A particle in a polyiamond of 25 triangles

·· ·· ▼A ▲B ▼C ▲D ·· ▲E
·· ▼F ▲G ▼H ▲I ▼J ▲K ▼L
▼M ▲N ▼O ▲P ▼Q ▲R ▼S ··
·· ▼T ▲U ▼V ▲W ▼X ▲Y ··

These equilateral triangles of side 1 are joined along their common edges. Bound the lowest eigenvalue λ₁ of the continuum −∇² with hard walls. Where is the particle?

Bounds are rounded outwards (lower ones down, upper ones up), and the tabulated levels μ are rounded down. Gaps come from the printed bounds.

The area is 25√3/4, so Faber–Krahn gives λ₁ ≥ 1.678. Along the three lattice directions, chord lengths ℓ are at most (4, 4, 4) in H, I, Q and R; (4, 4, 3) in G, J, K, O, P, S and X; (4, 3, 3) in V and W. Each chord costs at least π²/ℓ², |∇ψ|² is 2/3 of the three squared derivatives' sum, and no triangle, listed or not, has a smaller Σ1/ℓ² than the first, so λ₁ ≥ (2π²/3)(1/16 + 1/16 + 1/16) ≥ 1.233.

Crouzeix–Raviart functions are linear on each triangle and match only at edge midpoints. Their lowest level μ obeys μu = 16u − 4s, where s sums u over the other edges of an edge's two triangles. By Collatz–Wielandt, the largest s/u for any positive u on the 29 inner edges bounds μ from below:

edge | u | s | s/u ≤
AB | 25 | 30 + 59 = 89 | 3.560
BC | 30 | 25 + 59 + 21 = 105 | 3.500
BH | 59 | 25 + 30 + 71 + 84 = 210 | 3.560
CD | 21 | 30 + 42 = 72 | 3.429
DJ | 42 | 21 + 76 + 51 = 148 | 3.524
EL | 8 | 27 | 3.375
FG | 40 | 71 + 70 = 141 | 3.525
GH | 71 | 59 + 40 + 70 + 84 = 253 | 3.564
GO | 70 | 40 + 71 + 57 + 81 = 249 | 3.558
HI | 84 | 59 + 71 + 76 + 93 = 299 | 3.560
IJ | 76 | 42 + 84 + 93 + 51 = 270 | 3.553
IQ | 93 | 84 + 76 + 91 + 80 = 331 | 3.560
JK | 51 | 42 + 76 + 27 + 36 = 181 | 3.550
KL | 27 | 8 + 51 + 36 = 95 | 3.519
KS | 36 | 51 + 27 + 48 = 126 | 3.500
MN | 24 | 57 + 28 = 85 | 3.542
NO | 57 | 70 + 24 + 28 + 81 = 203 | 3.562
NT | 28 | 24 + 57 + 18 = 99 | 3.536
OP | 81 | 70 + 57 + 91 + 70 = 288 | 3.556
PQ | 91 | 93 + 81 + 70 + 80 = 324 | 3.561
PV | 70 | 81 + 91 + 36 + 39 = 247 | 3.529
QR | 80 | 93 + 91 + 48 + 52 = 284 | 3.550
RS | 48 | 36 + 80 + 52 = 168 | 3.500
RX | 52 | 80 + 48 + 33 + 24 = 185 | 3.558
TU | 18 | 28 + 36 = 64 | 3.556
UV | 36 | 70 + 18 + 39 = 127 | 3.528
VW | 39 | 70 + 36 + 33 = 139 | 3.565
WX | 33 | 52 + 39 + 24 = 115 | 3.485
XY | 24 | 52 + 33 = 85 | 3.542

So μ ≥ 16 − 4×139/39 = 68/39, from VW. Liu's bound 1/λ₁ ≤ 1/μ + (0.1893h)² allows for what such functions miss on triangles of side h. With h = 1 it gives λ₁ ≥ 1.641. From above, take a continuous piecewise linear ψ with these values on the lattice with h = 1/2, where dots lie on the wall:

         ·   ·   ·   ·   ·       ·
           ·   2   5   4   ·   ·   ·
     ·   ·   ·   8  10   7   ·   1   ·
       ·   4  10  14  13   8   3   ·
 ·   ·   ·  10  16  17  13   6   ·
   ·   2   8  14  17  15   8   ·
     ·   5  10  13  13   9   ·
       ·   4   7   7   6   3   ·
         ·   ·   ·   ·   ·   ·   ·

With Σψ² = 3208 and Σψψ′ = 8318 over neighbouring pairs, λ₁ ≤ 32(9624 − 8318)/(9624 + 8318) ≤ 2.330. On finer meshes, the same two methods give:

h | edges | μ | lower | upper | gap/upper | time
1/2 | 133 | 1.9989 | 1.963 | 2.320 | 15% | 10 ms
1/4 | 566 | 2.0769 | 2.067 | 2.196 | 5.9% | 20 ms
1/8 | 2332 | 2.108 | 2.105 | 2.155 | 2.3% | 40 ms
1/16 | 9464 | 2.1207 | 2.120 | 2.140 | 0.93% | 0.4 s (also bounding λ₂ to λ₅)

Given λ₂ ≥ 4.7 from the last mesh, Lehmann–Goerisch with 2053 quartic functions narrows this to 2.129790 ≤ λ₁ ≤ 2.129870.

From the largest down, the probabilities in the best trial state, and in brackets those of the Crouzeix–Raviart eigenvector at h = 1 (both uncertified), are Q 15.7% (13.7%), I 13.7% (12.7%), P 13.1% (11.6%), H 8.2% (9.3%), O 7.9% (8.8%), R 7.2% (6.5%), J 6.0% (5.8%), V 5.2% (4.5%), G 5.1% (6.9%), K 2.6% (2.5%), X 2.5% (2.5%), S 2.1% (2.0%) and the other 13 together 10.7% (13.2%).